One electron on the bare nuclei of C₄H₄N₂O (SMILES N#C/C=C\C(N)=O)

The 11 nuclei of C₄H₄N₂O are fixed by this idealized Z-matrix, in bohr and degrees:
N1
C2 N1 2.2
C3 C2 2.65 N1 180
C4 C3 2.55 C2 125
C5 C4 2.8 C3 131 C2 0
N6 C5 2.55 C4 120 C3 −15
O7 C5 2.3 C4 120 C3 170
H8 C3 2.05 C2 116 C4 180
H9 C4 2.05 C3 118 C2 180
H10 N6 1.9 C5 117 C4 180
H11 N6 1.9 C5 127 C4 0
One nonrelativistic electron in ℝ³ has H = −½Δ − Σ Zᵢ/rᵢ in atomic units. We enclose the deepest levels of this ion, C₄H₄N₂O⁴⁹⁺.

Bounds are rounded outwards (lower ones down, upper ones up). Percentages come from the printed numbers.

Near a nucleus Z, the other 10 attract by Φ + U₁ + U₂ + …, where the multipole Uₗ has the angular mean square (Mₗrˡ)²/(2l+1), so M₁ is the field. Its 1s level should be near e = −Z²/2 − Φ. Distances are shown rounded, but all sums use them unrounded.
N1: Φ = 6/2.2 + 6/4.85 + 6/6.65 + 6/7.41 + 7/6.44 + 8/9.68 + 1/6.04 + 1/8.55 + 1/7.96 + 1/4.86 ≈ 8.204, so e ≈ −32.704. The fields, 1.2 from C2, 0.26 from C3, 0.17 from N6, 0.14 from C4 and 6 more, combine to M₁ = 1.95; M₂ = 0.644 and M₃ = 0.267.
C2: Φ = 7/2.2 + 6/2.65 + 6/4.61 + 6/5.91 + 7/5.66 + 8/8.16 + 1/3.998 + 1/6.42 + 1/7.44 + 1/4.53 ≈ 10.741, so e ≈ −28.741. The fields, 1.4 from N1, 0.85 from C3, 0.28 from C4, 0.22 from N6 and 6 more, combine to M₁ = 0.621; M₂ = 1.02 and M₃ = 0.174.
C3: Φ = 7/4.85 + 6/2.65 + 6/2.55 + 6/4.87 + 7/5.78 + 8/6.84 + 1/2.05 + 1/3.95 + 1/7.67 + 1/5.45 ≈ 10.727, so e ≈ −28.727. The fields, 0.92 from C4, 0.85 from C2, 0.30 from N1, 0.25 from C5 and 6 more, combine to M₁ = 1.30; M₂ = 0.557 and M₃ = 0.267.
C4: Φ = 7/6.65 + 6/4.61 + 6/2.55 + 6/2.8 + 7/4.63 + 8/4.42 + 1/3.97 + 1/2.05 + 1/6.33 + 1/5.17 ≈ 11.259, so e ≈ −29.259. The fields, 0.92 from C3, 0.77 from C5, 0.41 from O7, 0.33 from N6 and 6 more, combine to M₁ = 1.13; M₂ = 0.602 and M₃ = 0.236.
C5: Φ = 7/7.41 + 6/5.91 + 6/4.87 + 6/2.8 + 7/2.55 + 8/2.3 + 1/6.65 + 1/4.02 + 1/3.81 + 1/3.99 ≈ 12.471, so e ≈ −30.471. The fields, 1.5 from O7, 1.1 from N6, 0.77 from C4, 0.25 from C3 and 6 more, combine to M₁ = 0.127; M₂ = 0.806 and M₃ = 0.444.
N6: Φ = 7/6.44 + 6/5.66 + 6/5.78 + 6/4.63 + 6/2.55 + 8/4.20 + 1/7.80 + 1/6.31 + 2×1/1.9 ≈ 10.078, so e ≈ −34.578. The fields, 0.92 from C5, 0.45 from O7, 0.28 from C4, 0.28 from H10 and 6 more, combine to M₁ = 1.45; M₂ = 0.508 and M₃ = 0.234.
O7: Φ = 7/9.68 + 6/8.16 + 6/6.84 + 6/4.42 + 6/2.3 + 7/4.20 + 1/8.38 + 1/4.70 + 1/4.57 + 1/5.98 ≈ 8.685, so e ≈ −40.685. The fields, 1.1 from C5, 0.40 from N6, 0.31 from C4, 0.13 from C3 and 6 more, combine to M₁ = 2.09; M₂ = 0.624 and M₃ = 0.227.

Cutting space into disjoint balls and their exterior, with Neumann conditions, lowers every level. For a nucleus alone in a ball of radius d, the slopes of hydrogen's regular s and p solutions at Zd give floors, in units of Z²: O (d = 1) has its first two levels above −0.501×64 and −0.159×64; N (d = 0.8) has its first two levels above −0.503×49 and −0.181×49; C (d = 0.8) has its first two levels above −0.509×36 and −0.193×36; H (d = 0.5) has no level under −3.056. In C5's ball the others attract by at most Σ Z/(distance − 0.8) ≈ 7/6.61 + 6/5.11 + 6/4.07 + 6/2 + 7/1.75 + 8/1.5 + 1/5.85 + 1/3.22 + 1/3.01 + 1/3.19, which rounds up to 17.2. The exterior's potential is harmonic, so it is lowest on some ball's surface. For each ball, here are that attraction, the floors under its first two levels, and the floor under the potential on its surface.
ball | others | first | second | surface
N1 | 10.6 | −35.3 | −19.5 | −19.4
C2 | 14.5 | −32.9 | −21.5 | −22.0
C3 | 14.1 | −32.5 | −21.1 | −21.6
C4 | 14.8 | −33.2 | −21.8 | −22.3
C5 | 17.2 | −35.6 | −24.2 | −24.7
N6 | 13.2 | −37.9 | −22.1 | −22.0
O7 | 12.2 | −44.3 | −22.4 | −20.2
H11 (the worst H) | 14.5 | −17.6 | – | −16.5
So at most 7 levels lie under ρ = −24.7, set by C5's surface, and the ground energy is at least −44.3, against −1250 for the united atom.

With that count, Temple's lower bound lies about σ²/(−24.7 − e) under the energy of a trial function with variance σ². A plain 1s has σ² ≈ M₁²/Z² + 9M₂²/2Z⁴ + 45M₃²/Z⁶. The factor 1 + Σ Uₗ(1/(lZ²) + r/((l+1)Z)), over l ≤ L, cancels those multipoles and gains about 9M₁²/4Z⁴ + 15M₂²/2Z⁶ + 525M₃²/8Z⁸.
N1: σ² ≈ 1.95²/49 + 0.644²/534 + 0.267²/2614 ≈ 0.078, and with every remainder bounded it is at most 0.079, costing 0.079/8.00 = 0.0099. Polarizing gains 0.0036 + 2.6×10⁻⁵ + 8.1×10⁻⁷, and leaves σ² ≤ 0.0013, 0.00016, 0.00012 for L = 1, 2, 3.
C2: σ² ≈ 0.621²/36 + 1.02²/288 + 0.174²/1037 ≈ 0.014, and with every remainder bounded it is at most 0.015, costing 0.015/4.04 = 0.0037. Polarizing gains 0.00067 + 0.00017 + 1.2×10⁻⁶, and leaves σ² ≤ 0.0038, 9.7×10⁻⁵, 5.8×10⁻⁵ for L = 1, 2, 3.
C3: σ² ≈ 1.30²/36 + 0.557²/288 + 0.267²/1037 ≈ 0.048, and with every remainder bounded it is at most 0.049, costing 0.049/4.03 = 0.012. Polarizing gains 0.0029 + 5.0×10⁻⁵ + 2.8×10⁻⁶, and leaves σ² ≤ 0.0014, 0.00019, 8.7×10⁻⁵ for L = 1, 2, 3.
C4: σ² ≈ 1.13²/36 + 0.602²/288 + 0.236²/1037 ≈ 0.037, and with every remainder bounded it is at most 0.038, costing 0.038/4.56 = 0.0083. Polarizing gains 0.0022 + 5.8×10⁻⁵ + 2.2×10⁻⁶, and leaves σ² ≤ 0.0015, 0.00013, 5.4×10⁻⁵ for L = 1, 2, 3.
C5: σ² ≈ 0.127²/36 + 0.806²/288 + 0.444²/1037 ≈ 0.0029, and with every remainder bounded it is at most 0.0031, costing 0.0031/5.77 = 0.00054. Polarizing gains 2.8×10⁻⁵ + 0.00010 + 7.7×10⁻⁶, and leaves σ² ≤ 0.0026, 0.00026, 2.8×10⁻⁵ for L = 1, 2, 3.
N6: σ² ≈ 1.45²/49 + 0.508²/534 + 0.234²/2614 ≈ 0.043, and with every remainder bounded it is at most 0.044, costing 0.044/9.88 = 0.0045. Polarizing gains 0.0020 + 1.6×10⁻⁵ + 6.2×10⁻⁷, and leaves σ² ≤ 0.00068, 6.6×10⁻⁵, 3.9×10⁻⁵ for L = 1, 2, 3.
O7: σ² ≈ 2.09²/64 + 0.624²/910 + 0.227²/5825 ≈ 0.069, and with every remainder bounded it is at most 0.069, costing 0.069/16.0 = 0.0043. Polarizing gains 0.0024 + 1.1×10⁻⁵ + 2.0×10⁻⁷, and leaves σ² ≤ 0.00067, 6.1×10⁻⁵, 4.7×10⁻⁵ for L = 1, 2, 3.

Lehmann's method treats the 7 functions together: if (H−λ)(H−ρ) is negative on the span of m of them, m levels lie between λ and ρ. Terms between sites are bounded by Cauchy–Schwarz. This and Ritz's upper bounds take 0.9 s of interval arithmetic. The table has each level's enclosure without polarization, its widths before rounding as L grows, and the best enclosure.
level | near | L=0 | widths at L=1, 2, 3 | best | width/Φ
1 | O7 | [−40.6899, −40.6854] | 4×10⁻⁵, 3×10⁻⁶, 3×10⁻⁶ | [−40.687906, −40.687903] | 3×10⁻⁵%
2 | N6 | [−34.5826, −34.5781] | 7×10⁻⁵, 6×10⁻⁶, 4×10⁻⁶ | [−34.580129, −34.580125] | 4×10⁻⁵%
3 | N1 | [−32.7140, −32.7041] | 0.0002, 2×10⁻⁵, 1×10⁻⁵ | [−32.70778, −32.70776] | 0.0002%
4 | C5 | [−30.47193, −30.47139] | 0.0005, 5×10⁻⁵, 7×10⁻⁶ | [−30.471546, −30.471539] | 6×10⁻⁵%
5 | C4 | [−29.2670, −29.2587] | 0.0003, 3×10⁻⁵, 1×10⁻⁵ | [−29.26105, −29.26103] | 0.0002%
6 | C2 | [−28.7449, −28.7409] | 0.001, 0.0001, 0.0001 | [−28.7420, −28.7418] | 0.002%
7 | C3 | [−28.740, −28.727] | 0.0004, 0.0001, 0.0001 | [−28.7304, −28.7302] | 0.002%

The N levels spread over at least 1.87, from N6 up to N1. The C levels spread over at least 1.74, from C5 up to C3. To more digits N1's e is in [−32.7041450, −32.7041449], so level 3 lies between 0.00361 and 0.00364 below it. The balls' −44.3 was 8.9% too low.